Masses 1, 1 and 10 with charges 1, 3 and 1 in a 2D trap, at coupling 0.2

In the 2D continuum (ħ = 1), with no exchange symmetry imposed,
H = p₁²/2 + p₂²/2 + p₃²/20 + r₁²/2 + 3r₂²/2 + r₃²/2 + 0.6/r₁₂ + 0.2/r₁₃ + 0.6/r₂₃.
Bound the lowest energy E.

Final and intermediate bounds are rounded outwards (lower ones down, upper ones up), with their coefficients rounded in the safe direction. Gaps come from the printed bounds.

1. No repulsion. Dropping the positive repulsion leaves independent oscillators, so E ≥ (1 + √3 + √10/10) ≥ 3.048.

2. Tangents. By convexity in r², g/r ≥ 3g/(2d) − gr²/(2d³):
d = 1.4: 0.6/r₁₂ ≥ 0.6428 − 0.219r₁₂²/2
d = 1.3: 0.2/r₁₃ ≥ 0.2307 − 0.092r₁₃²/2
d = 1.1: 0.6/r₂₃ ≥ 0.8181 − 0.451r₂₃²/2
The potential is then at least 1.6916 + Σ Kᵢⱼrᵢ·rⱼ/2, with K = [0.689, 0.219, 0.092; 0.219, 2.33, 0.451; 0.092, 0.451, 0.457].

3. A sum of squares. For symmetric B and the mass matrix M, Σ ‖(∇ⱼ + (Br)ⱼ)ψ‖²/(2mⱼ) ≥ 0 says that the kinetic energy plus r·BM⁻¹Br/2 is at least Σ Bᵢᵢ/mᵢ. B = [0.81, 0.09, 0.07; 0.09, 1.51, 0.26; 0.07, 0.26, 1.91] leaves
K − BM⁻¹B = [0.02431, 0.00838, −0.00147; 0.00838, 0.03504, 0.00244; −0.00147, 0.00244, 0.01969],
which is diagonally dominant, hence nonnegative. Dropping it, E ≥ 1.6916 + (0.81 + 1.51 + 1.91/10) ≥ 4.202.

4. A Gaussian trial state. In exp(−r·Cr/20), ⟨pᵢ²⟩ = Cᵢᵢ/10, and each Cartesian component has the covariance 5C⁻¹. A component of rᵢⱼ has the variance σ² = 5(C⁻¹ᵢᵢ + C⁻¹ⱼⱼ − 2C⁻¹ᵢⱼ), and ⟨1/rᵢⱼ⟩ = √(π/2)/σ. Take C = [7, 1, 1; 1, 15, 3; 1, 3, 16], whose leading minors are 7, 104, 1592, with C⁻¹ = [231, −13, −12; −13, 111, −20; −12, −20, 104]/1592.
Kinetic energy: 0.05(7 + 15 + 16/10) = 1.18
Trap: 5(231 + 3·111 + 104)/1592 ≤ 2.0980
Repulsion: √(159.2π)·(0.6/√368 + 0.2/√359 + 0.6/√255) ≤ 1.7759
So E ≤ 1.18 + 2.0980 + 1.7759 ≤ 5.054.

Result: 4.202 ≤ E ≤ 5.054. The gap is 42.5% of the trial energy's rise above step 1, 2.006.

Second case. With no exchange symmetry imposed,
H = p₁²/2 + p₂²/2 + p₃²/20 + r₁²/2 + 3r₂²/2 + r₃²/2 + 1.5/r₁₂ + 0.5/r₁₃ + 1.5/r₂₃.

1. No repulsion. As in the last case.

2. Tangents. By convexity in r², g/r ≥ 3g/(2d) − gr²/(2d³):
d = 1.6: 1.5/r₁₂ ≥ 1.4062 − 0.367r₁₂²/2
d = 1.6: 0.5/r₁₃ ≥ 0.4687 − 0.123r₁₃²/2
d = 1.4: 1.5/r₂₃ ≥ 1.6071 − 0.547r₂₃²/2
The potential is then at least 3.482 + Σ Kᵢⱼrᵢ·rⱼ/2, with K = [0.51, 0.367, 0.123; 0.367, 2.086, 0.547; 0.123, 0.547, 0.33].

3. A sum of squares. B = [0.68, 0.17, 0.08; 0.17, 1.42, 0.34; 0.08, 0.34, 1.39] leaves
K − BM⁻¹B = [0.01806, 0.00728, −0.00032; 0.00728, 0.02914, 0.00334; −0.00032, 0.00334, 0.01479],
which is diagonally dominant, hence nonnegative. Dropping it, E ≥ 3.482 + (0.68 + 1.42 + 1.39/10) = 5.721.

4. A Gaussian trial state. Take C = [6, 2, 1; 2, 14, 4; 1, 4, 11], whose leading minors are 6, 80, 786, with C⁻¹ = [138, −18, −6; −18, 65, −22; −6, −22, 80]/786.
Kinetic energy: 0.05(6 + 14 + 11/10) = 1.055
Trap: 5(138 + 3·65 + 80)/786 ≤ 2.6273
Repulsion: √(78.6π)·(1.5/√239 + 0.5/√230 + 1.5/√189) ≤ 3.7573
So E ≤ 1.055 + 2.6273 + 3.7573 ≤ 7.440.

Result: 5.721 ≤ E ≤ 7.440. The gap is 39.1% of the trial energy's rise above step 1, 4.392.

Third case. With no exchange symmetry imposed,
H = p₁²/2 + p₂²/2 + p₃²/20 + r₁²/2 + 3r₂²/2 + r₃²/2 + 3/r₁₂ + 1/r₁₃ + 3/r₂₃.

1. No repulsion. As in the last case.

2. Tangents. By convexity in r², g/r ≥ 3g/(2d) − gr²/(2d³):
d = 1.9: 3/r₁₂ ≥ 2.3684 − 0.438r₁₂²/2
d = 2: 1/r₁₃ ≥ 0.75 − 0.125r₁₃²/2
d = 1.74: 3/r₂₃ ≥ 2.5862 − 0.570r₂₃²/2
The potential is then at least 5.7046 + Σ Kᵢⱼrᵢ·rⱼ/2, with K = [0.437, 0.438, 0.125; 0.438, 1.992, 0.57; 0.125, 0.57, 0.305].

3. A sum of squares. B = [0.61, 0.22, 0.06; 0.22, 1.38, 0.37; 0.06, 0.37, 1.23] leaves
K − BM⁻¹B = [0.01614, −0.00202, −0.00038; −0.00202, 0.02551, 0.00069; −0.00038, 0.00069, 0.01321],
which is diagonally dominant, hence nonnegative. Dropping it, E ≥ 5.7046 + (0.61 + 1.38 + 1.23/10) ≥ 7.817.

4. A Gaussian trial state. Take C = [4, 3, 0; 3, 13, 4; 0, 4, 12], whose leading minors are 4, 43, 452, with C⁻¹ = [140, −36, 12; −36, 48, −16; 12, −16, 43]/452.
Kinetic energy: 0.05(4 + 13 + 12/10) = 0.91
Trap: 5(140 + 3·48 + 43)/452 ≤ 3.6173
Repulsion: √(45.2π)·(3/√260 + 1/√159 + 3/√123) ≤ 6.3855
So E ≤ 0.91 + 3.6173 + 6.3855 ≤ 10.913.

Result: 7.817 ≤ E ≤ 10.913. The gap is 39.4% of the trial energy's rise above step 1, 7.865.